Bound states of a waveguide junction with four leads

· · · A · ↑ ·
· ↑ · B C D E
· F G H · · ·
I J K L · · ·
· · M · · · ·
N O P Q · · ·
· ↓ · R → · ·

A to R are unit squares. Each arrow continues its row or column to infinity. With hard walls, bound the eigenvalues λₙ of −∇² below the continuum.

Bounds are rounded outwards (lower ones down, upper ones up). Gaps and binding energies come from the printed numbers.

The leads are 1 wide, so the continuum's edge is π² = 9.869604. Hersch's method gives each shared border its own number p, and adds p∫ψ² over that border to the energy on one side and −p∫ψ² on the other, which changes nothing in total. Each piece then separates into intervals with these Robin coefficients at their ends (∞ at walls), and λ₁ is at least the lowest piece's level. The table gives each interval's two coefficients and its ground state, with rounded constants and coordinates measured within the piece, and adds up the exact levels, each rounded down.

piece | x ends: ground state | y ends: ground state | level ≥
A | (∞, ∞): sin(πx) | (−2.6, ∞): sinh(2.57(1−y)) | 9.86 − 6.61 = 3.25
B | (∞, 2.6): sin(2.40x) | (−1.7, 2.6): sinh(1.67(1−y) + 0.76) | 5.74 − 2.81 = 2.93
C | (−2.6, 1.7): cosh(2.61(1−x) + 0.78) | (∞, ∞): sin(πy) | −6.80 + 9.86 = 3.06
D | (−1.7, 2.6): sinh(1.67(1−x) + 0.76) | (∞, 2.65): sin(2.40y) | −2.81 + 5.78 = 2.97
E | (−2.6, ∞): sinh(2.57(1−x)) | (∞, ∞): sin(πy) | −6.61 + 9.86 = 3.25
F | (∞, −0.2): sin(1.43x) | (−0.3, 2.65): sin(0.921(1−y) + 0.33) | 2.05 + 0.84 = 2.89
G | (0.2, 0.2): cos(0.622x − 0.31) | (0, ∞): cos(πy/2) | 0.38 + 2.46 = 2.84
H | (−0.2, ∞): sin(1.43(1−x)) | (−0.2, 1.7): sin(0.871(1−y) + 0.47) | 2.05 + 0.75 = 2.80
I | (∞, −2.6): sinh(2.57x) | (∞, ∞): sin(πy) | −6.61 + 9.86 = 3.25
J | (2.6, −0.8): sinh(0.419x + 0.16) | (∞, 0.3): sin(1.74y) | −0.18 + 3.03 = 2.85
K | (0.8, 1): cos(1.25x − 0.57) | (2.6, 0): cos(1.15(1−y)) | 1.55 + 1.33 = 2.88
L | (−1, ∞): (1−x) | (∞, 0.2): sin(1.69y) | 2.85
M | (∞, ∞): sin(πx) | (0.9, −2.6): cosh(2.61y + 0.36) | 9.86 − 6.84 = 3.02
N | (∞, −2.6): sinh(2.57x) | (∞, ∞): sin(πy) | −6.61 + 9.86 = 3.25
O | (2.6, −1.7): sinh(1.67x + 0.76) | (2.65, ∞): sin(2.40(1−y)) | −2.81 + 5.78 = 2.97
P | (1.7, 1.6): cos(1.60x − 0.82) | (∞, −0.9): sin(0.542y) | 2.56 + 0.29 = 2.85
Q | (−1.6, ∞): sinh(1.43(1−x)) | (1.8, ∞): sin(2.25(1−y)) | −2.04 + 5.04 = 3.00
R | (∞, 2.65): sin(2.40x) | (∞, −1.8): sinh(1.68y) | 5.78 − 2.82 = 2.96

The leads at D, F, O and R, with p = −2.65, have π² − 2.65² ≥ 2.84. So λ₁ ≥ 2.80.

Cutting off a lead 1.5 widths down with a Robin wall of coefficient κ leaves a tail that costs at least its threshold minus κ². So λₙ is at least the smaller of that and the cut region's n-th level, which finite elements bound by Lehmann–Goerisch. The same functions, with tails that decay at the rate κ, give upper bounds. Binding is the edge minus the upper bound.

n | κ | lower | upper | binding/edge | gap/binding
1 | 2.603 | 3.08959 | 3.08961 | 68.7% | 0.00029%
2 | 1.955 | 6.04538 | 6.04549 | 38.7% | 0.0029%
3 | 1.671 | 7.07599 | 7.07614 | 28.3% | 0.0054%
4 | 1.474 | 7.69515 | 7.69532 | 22.0% | 0.0078%
5 | 1.306 | 8.16089 | 8.16111 | 17.3% | 0.013%
6 | 1.163 | 8.51466 | 8.51499 | 13.7% | 0.024%
7 | 1 | 8.86709 | 8.86750 | 10.2% | 0.041%
8 | 0.3695 | 9.73282 | 9.73296 | 1.38% | 0.10%

Neumann cuts at the arrows' tails leave level 9 at or above 10.43, so exactly eight levels lie below the edge. The maps give the trial probabilities in percent (uncertified), with the sign of ψ, or ± where both signs matter.

n = 1, with under 1% in the leads:
 ·  ·  · <1  ·  ·  ·
 ·  ·  · <1 <1 <1 <1
 · 11 26  9  ·  ·  ·
<1 11 33  9  ·  ·  ·
 ·  ·  1  ·  ·  ·  ·
<1 <1 <1 <1  ·  ·  ·
 ·  ·  · <1  ·  ·  ·

n = 2, with 1% in the leads:
  ·   ·   ·  <1   ·   ·   ·
  ·   ·   ·  +4  +1  <1  <1
  · −20  ±8 +24   ·   ·   ·
 −1 −20  ±7 +14   ·   ·   ·
  ·   ·  <1   ·   ·   ·   ·
 <1  <1  <1  <1   ·   ·   ·
  ·   ·   ·  <1   ·   ·   ·

n = 3, with 6% in the leads:
  ·   ·   ·  <1   ·   ·   ·
  ·   ·   ·  <1  <1  <1  <1
  ·  <1  <1  <1   ·   ·   ·
 <1  <1  +1  <1   ·   ·   ·
  ·   ·  +9   ·   ·   ·   ·
 +2 +28 +40 +11   ·   ·   ·
  ·   ·   ·  +3   ·   ·   ·

n = 4, with 6% in the leads:
  ·   ·   ·  +3   ·   ·   ·
  ·   ·   · +29 +15 +21  +2
  ·  +4  ±1  +5   ·   ·   ·
 <1  +1  −7  −3   ·   ·   ·
  ·   ·  −1   ·   ·   ·   ·
 <1  +1  +1  <1   ·   ·   ·
  ·   ·   ·  <1   ·   ·   ·

n = 5, with 14% in the leads:
  ·   ·   ·  −1   ·   ·   ·
  ·   ·   ·  −9  ±4 +38  +5
  ·  −5  −3  −6   ·   ·   ·
 <1  ±1 +10  +1   ·   ·   ·
  ·   ·  +2   ·   ·   ·   ·
 <1  −1  <1  <1   ·   ·   ·
  ·   ·   ·  <1   ·   ·   ·

n = 6, with 18% in the leads:
  ·   ·   ·  <1   ·   ·   ·
  ·   ·   ·  −1  <1  +1  <1
  ·  <1  <1  <1   ·   ·   ·
 <1  <1  <1  <1   ·   ·   ·
  ·   ·  −1   ·   ·   ·   ·
 +4 +25  ±6 −22   ·   ·   ·
  ·   ·   · −22   ·   ·   ·

n = 7, with 7% in the leads:
  ·   ·   ·  +4   ·   ·   ·
  ·   ·   · +20  +5  −4  −1
  ·  −9 −11  ±4   ·   ·   ·
 +1  +6 +16  ±1   ·   ·   ·
  ·   ·  +6   ·   ·   ·   ·
 <1  <1  <1  −2   ·   ·   ·
  ·   ·   ·  −3   ·   ·   ·

n = 8, with 46% in the leads:
  ·   ·   ·  <1   ·   ·   ·
  ·   ·   ·  <1  <1  <1  <1
  ·  −2  −1  <1   ·   ·   ·
 +1  +2  +1  <1   ·   ·   ·
  ·   ·  −6   ·   ·   ·   ·
 +2  +7 −15  ±2   ·   ·   ·
  ·   ·   · +15   ·   ·   ·